Is there a gap in a qutrit chain with the move 02 ↔ 11?

Each site of an infinite chain has the states |0⟩, |1⟩, |2⟩, and H = Σhᵢ, where hᵢ acts on 2 consecutive sites as P₁ + P₂, with orthogonal projectors on
P₁: |02⟩ + |11⟩
P₂: |21⟩
Bound Δ, the infimum of the positive spectrum over all finite defects and domain walls between zero-energy states.

All bounds are rounded outwards (lower ones down, upper ones up). The percentage width comes from the printed bounds.

The moves conserve the count N(1) + 2N(2). Up to period 3, the repeating patterns on which no term acts are 0, 2, 01, 001 and 012.

Upper bounds. H maps a finite defect in such patterns only to other shapes and positions of it, and any positive level among these is at least Δ. A search of thousands of defects for low levels gave these examples:
- …000 222… and …000 11 222… form a closed class, which stays in place. On it 2H = [[1,1], [1,1]]. Here there is 1 zero mode, and the next level is 1.
- …222 0 222… and …222 11 222… form a closed class, which stays in place. On it 2H = [[1,1], [1,3]]. Here the lowest level is (2 − √2)/2 ≤ 0.2929.
- …000 21 000…, …000 111 000… and …000 102 000… form a closed class, which stays in place. On it 2H = [[3,1,0], [1,2,1], [0,1,1]]. Here the lowest level is (2 − √3)/2 ≤ 0.133975.

On 3 sites, h₁+h₂ splits the strings on which it acts into connected classes:
002 011 (and 2 more with this spectrum): [[1,1], [1,1]]/2, eigenvalues 0, 1
021 102 111: [[3,0,1], [0,1,1], [1,1,2]]/2, characteristic polynomial (x − 1)(4x² − 8x + 1), eigenvalues (2 − √3)/2, 1, (2 + √3)/2
121 (and 3 more with this spectrum): 1
202 211: [[1,1], [1,3]]/2, characteristic polynomial 2x² − 4x + 1, eigenvalues (2 − √2)/2, (2 + √2)/2

Lower bounds. Let εₘ be the least nonzero level of m consecutive terms with open ends. Terms more than 1 apart commute, so their products are ≥ 0, and ‖h‖ ≤ 1. Squaring the block and adding its translates, as Knabe did, then gives Δ ≥ (mεₘ − 1)/(m − 1), which no length below makes positive. Gosset and Mozgunov's weights j(m + 1 − j) on the terms give (ε₇ − 1/12) at m = 7. More flexibly, a semidefinite program makes Σᵢⱼhᵢhⱼ/(m − |i − j|) − γΣhᵢ/m + Y⊗1 − 1⊗Y ≥ 0 on the block, where Y acts on the excited states of m − 1 terms, within each class of strings that they connect. Over all translates Y cancels and only distant products are missing, so H² ≥ γH and Δ ≥ γ.
m | largest matrix | εₘ ≥ | in the class of | Gosset–Mozgunov | unknowns in Y | γ | seconds
2 | 3 | 0.1339 | 021 | none | 2 | fails (≈ −0.61) | 0.02
3 | 5 | 0.1339 | 0021 | none | 16 | 0.133974 | 0.1
4 | 8 | 0.1339 | 00021 | none | – | not run | 0.03
5 | 13 | 0.1339 | 000021 | none | – | not run | 0.09
6 | 21 | 0.1339 | 0000021 | 0.0277 | – | not run | 0.2
7 | 34 | 0.1339 | 00000021 | 0.0505 | – | not run | 0.5

What mattered at m = 3. Each version of that inequality is limited by a worst block state (uncertified), whose products at distance 0, 1, … add up to about the best γ, in units of its energy. With Y = 0 it has 33, 50, 17% of its energy on successive terms (averaged over degenerate states), whereas Y forces equal shares.
version | % of its energy in the leading parts of h | products by distance | γ
Y = 0 | P₁: 67, P₂: 33 | 1.000, −1.299, ≈0 | none
no products beyond distance 1 | P₁: 67, P₂: 33 | 1.000, −0.866 | 0.133974
full | P₁: 67, P₂: 33 | 1.000, −0.866, ≈0 | 0.133974

So 0.133974 ≤ Δ ≤ 0.133975, a width of under 0.001% of the upper bound.